Contact forces on a line: energy bounds for ABCD with masses 1 : 2 : 3 : 3

Particles on a continuous line, at zero total momentum, have H = Σpᵢ²/2mᵢ − Σgᵢⱼ δ(xᵢ − xⱼ), with ħ = 1, masses m_A = 1, m_B = 2, m_C = 3 and m_D = 3, and couplings g_AB = 4, g_AC = 4, g_AD = 3, g_BC = 1, g_BD = 2 and g_CD = 1. Bound the bottom E of the spectrum of ABCD, and test its stability.

Bounds given as decimals are rounded outwards (lower ones down, upper ones up), and decimal values of ε down. Percentages come from the printed numbers.

Pairs. If the kinetic energy is shared out as Σaᵢⱼpᵢⱼ², with pᵢⱼ conjugate to xᵢ − xⱼ, each attractive pair contributes at least −g²/4a. With μ the reduced mass, the naive a = 1/(6μ) drops the pairs' overall motion, and Hall and Post's a = (mᵢ + mⱼ)/(2μΣm) does not. Their optimized version also mixes spectators' momenta into each pᵢⱼ (particles are numbered alphabetically). Percentages are gaps to the best upper bound, relative to its size.
The attractive pairs AB, AC, AD, BC, BD and CD get a = (1/4, 2/9, 2/9, 5/36, 5/36, 1/9) and E ≥ −16 − 18 − 81/8 − 9/5 − 36/5 − 9/4 = −443/8 (89%), or a = (1/4, 8/27, 8/27, 25/108, 25/108, 2/9) and E ≥ −16 − 27/2 − 243/32 − 27/25 − 108/25 − 9/8 ≥ −43.62 (49%). With p₁₂ = (p₁ − p₂)/2 + (1/68)p₃ − (3/68)p₄, p₁₃ = (p₁ − p₃)/2 − (1/64)p₂ − (3/64)p₄, p₁₄ = (p₁ − p₄)/2 − (2/33)p₂ − (1/33)p₃, p₂₃ = (p₂ − p₃)/2 − (1/33)p₁, p₂₄ = (p₂ − p₄)/2 − (1/60)p₁ − (1/20)p₃ and p₃₄ = (p₃ − p₄)/2 + (1/60)p₁ − (1/20)p₂, the shares can be a = (0.44786, 0.42094, 0.33081, 0.10336, 0.21250, 0.10349), rounded down, and E ≥ −34.78 (19%).

Orderings. Cut space into the orderings of the particles, and split each contact's g into shares y and y′ for the two orderings that meet there. In one ordering, give the particles numbers u that step up by y from left to right. Completing the squares |∂ᵢΨ + 2mᵢuᵢΨ|², with Σmu shifted to 0, absorbs those shares and leaves the energy ε = −2[Σmu² − (Σmu)²/Σm], so E ≥ min ε. One choice is y = g/2. Another is Barta's, 2mᵢuᵢ = −∂ᵢ ln ψ for ψ = exp(−Σκᵢⱼ|xᵢ − xⱼ|) with κ = μg, and then ε is ψ's local energy. Mirror images are counted together.
Here κ = 8/3 (AB), 3 (AC), 9/4 (AD), 6/5 (BC), 12/5 (BD) and 3/2 (CD).
ordering | ε for y = g/2 | 2mu from ψ | its ε
ABCD | −127/9 | −95/12, −14/15, 27/10, 123/20 | −39.08
ABDC | −187/9 | −95/12, −14/15, 63/20, 57/10 | −38.63
ACBD | −178/9 | −95/12, 3/10, 22/15, 123/20 | −38.20
ACDB | −154/9 | −95/12, 3/10, 27/20, 94/15 | −41.48
ADBC | −148/9 | −95/12, −33/20, 58/15, 57/10 | −40.95
ADCB | −82/9 | −95/12, −33/20, 33/10, 94/15 | −43.43
BACD | −517/9 | −94/15, −31/12, 27/10, 123/20 | −20.68
BADC | −397/9 | −94/15, −31/12, 63/20, 57/10 | −20.23
BCAD | −478/9 | −94/15, −33/10, 41/12, 123/20 | −1783/75
BDAC | −538/9 | −94/15, −27/20, 23/12, 57/10 | −1303/75
CABD | −748/9 | −57/10, −23/12, 22/15, 123/20 | −1057/75
CBAD | −505/9 | −57/10, −58/15, 41/12, 123/20 | −1597/75
Halving is limited by CABD, where u = (0, 2, 4, 5) and E ≥ −2[111 − 25²/9] = −748/9 (184%). Barta's choice is limited by ADCB, and gives E ≥ −43.43 (48%).

Best shares. Maximizing min ε, with y + y′ ≥ g at each contact, is a convex problem, whose solution is rounded here. The last column compares its multipliers with the orderings' probabilities in the best one-term trial state, each rounded so that they add up to 1.
ordering | y | ε | probability
ABCD | 3.18, 0.62, 0.57 | −29.91 | 0.090 / 0.081
ABDC | 3.04, 0.84, 0.43 | −29.99 | 0.094 / 0.082
ACBD | 3.27, 0.38, 0.79 | −29.96 | 0.095 / 0.088
ACDB | 3.21, 0.29, 1.21 | −30.02 | 0.106 / 0.090
ADBC | 2.9, 1.16, 0.13 | −29.79 | 0.088 / 0.077
ADCB | 3, 0.71, 0.87 | −29.85 | 0.092 / 0.078
BACD | 0.82, 1.85, 0.51 | −29.81 | 0.075 / 0.084
BADC | 0.96, 1.76, 0.49 | −29.94 | 0.077 / 0.085
BCAD | 0.89, 2.15, 0 | −29.82 | 0.072 / 0.078
BDAC | 1.32, 1.24, 0.79 | −29.89 | 0.077 / 0.092
CABD | 0.73, 1.55, 0.68 | −29.81 | 0.068 / 0.089
CBAD | 0.11, 2.45, 0.1 | −29.89 | 0.066 / 0.076
So E ≥ −30.02, and with six decimals in y, E ≥ −29.90 (2.2%, 0.09 s).

Upper bounds. The state exp(−Σ c × gap between neighbours) is continuous if each rate c depends only on the two groups that the gap separates, and an ordering then has weight Π1/c, as does its mirror image.
Barta's ψ has c = 95/12 (A|BCD), 94/15 (B|ACD), 57/10 (C|ABD), 123/20 (D|ABC), 177/20 (AB|CD), 457/60 (AC|BD) and 287/30 (AD|BC), and the weighted mean of its unrounded ε gives E ≤ −28.27. Rates (7, 6.8, 6.9, 7, 9.2, 8.5, 9.9) give −29.02, and a sum of six such terms gives −29.27 (4.6 s).

Result. The same method bounds the fragments, whose energies are the break-up thresholds. For the whole cluster, −29.90 ≤ E ≤ −29.27. The thresholds obey E(ABC) ≥ −15.41, E(ABD) ≥ −14.97, E(ACD) ≥ −13.35 and E(BD) + E(AC) ≥ −8.40, and the rest are no lower than the last, so ABCD is stable by at least 13.